Ground-state energy of a 5:1 mixture of point ions with Z = 3 and 4 in 3 dimensions

Classical point ions of the species P and Q, with charges Z = 3 and 4, fill space in the proportions 5:1. The pair energy is Z_i Z_j/r. A rigid background of charge density −1 neutralizes them, so a formula unit takes the volume 19. Bound E₀, the infimum of the energy per formula unit P₅Q over all periodic arrangements, with any cell.

Bounds are rounded outwards (lower ones down, upper ones up). Gaps and other differences come from the printed bounds.

Spread each charge over a ball of radius a. That can only lower the repulsions, and the smeared system's field energy is nonnegative. Undoing the self-energy and the change in the background's attraction leaves −3Z²/(5a) − 2πZa²/5 per particle (Onsager, Lieb and Narnhofer). With one radius for all, the best volume is ΣZ²/ΣZ = 61/19, so a = 0.9152 and E₀ ≥ −59.990 (bounds use the unrounded a). It's better to let each cover just the background that it neutralizes, which gives −0.9Z²/a:
species | a | bound per particle | number
P | 0.89470 | −9.05332 | 5
Q | 0.98475 | −14.62308 | 1
The sum is E₀ ≥ −59.890.

Neutral crystals can coexist as thick slabs, and their energies add. The table gives Ewald energies per particle. It has the pure crystals and the best compounds tried (overall or for this composition), whose free parameters are tuned within a range.
formula | structure type | if unmixed | change | value, at most
P | bcc | – | – | −9.01236
Q | bcc | – | – | −14.55693
PQ | CsCl | −11.78465 | −0.00078 | −11.78543
PQ₂ | MoSi₂ (c/a = 3.13) | −12.70874 | −0.00019 | −12.70893
P₂Q | MoSi₂ (c/a = 3.07) | −10.86055 | −0.00028 | −10.86083
P₃Q | BiF₃ | −10.39850 | 0.0074 | −10.39114
P₅Q | CaCu₅ (c/a = 0.89) | −9.93646 | 0.18 | −9.75736
The lowest combination with the right composition is 4 P + PQ, with E ≤ −59.620. Here PQ is Pm-3m with a = 1.913, P at (0, 0, 0), Q at (1/2, 1/2, 1/2). This state is 0.270 above the better smearing bound. Overlaps account (from unrounded values) for 19.5% (P–P), 11.6% (P–Q) and under 0.1% (Q–Q), and field energy for the rest.

More generally, replace each pair energy by a smooth h_ij(r) that is no larger. If the matrix of Fourier transforms ĥ_ij(k) is positive semidefinite, the sum of h over all pairs and self-pairs is a sum of squares over k, so keeping k = 0 alone gives E₀ ≥ [Σ n_i n_j ∫(h_ij − v_ij)/19 − Σ n_i h_ii(0)]/2, where n = 5, 1 and v_ij is the true pair energy. A semidefinite program takes h_ij as a Gaussian-smoothed pair energy plus a polynomial in r² times a Gaussian, and interval arithmetic verifies it. Its dual is the relaxed optimum, a set of neighbour shells (uncertified, and counted only above 0.02 neighbours) that no crystal need have. The uniform balls aren't among these functions, which is why a low degree can do worse. The table has the nearest shell of each kind of pair. Gaps are relative to the size of the upper bound.
method | P around P | Q around P | Q around Q | lower bound | gap | seconds (per Gaussian width)
one radius | – | – | – | −59.990 | 0.62% | –
own radii | – | – | – | −59.890 | 0.45% | –
degree 3 | 12.9 at 1.67 | 1.82 at 1.78 | 7.62 at 1.88 | −59.933 | 0.52% | 0.5
degree 7 | 12 at 1.65 | 1.39 at 1.74 | 7.59 at 1.82 | −59.796 | 0.30% | 0.7
degree 15 | 10.1 at 1.65 | 2.97 at 1.73 | 0.18 at 1.82 | −59.781 | 0.27% | 1.6
degree 25 | 10.1 at 1.65 | 3 at 1.73 | 10.2 at 2.90 | −59.780 | 0.27% | 3.1
So −59.780 ≤ E₀ ≤ −59.620. For comparison, P has 8 P around P at 1.57; PQ has 6 P around P at 1.91, 8 Q around P at 1.66 and 6 Q around Q at 1.91.

Do the species mix? For one species with Z = 1 at density 1, the same method proves an energy ε of at least −1.44811 per particle. By scaling, a fully separated state, whatever its crystals, has E ≥ Σ n Z^(5/3) ε ≥ −59.779, and the pure crystals above give E ≤ −59.618. No trial state here is below −59.779, so the bounds only show that mixing saves at most 0.162 per formula unit.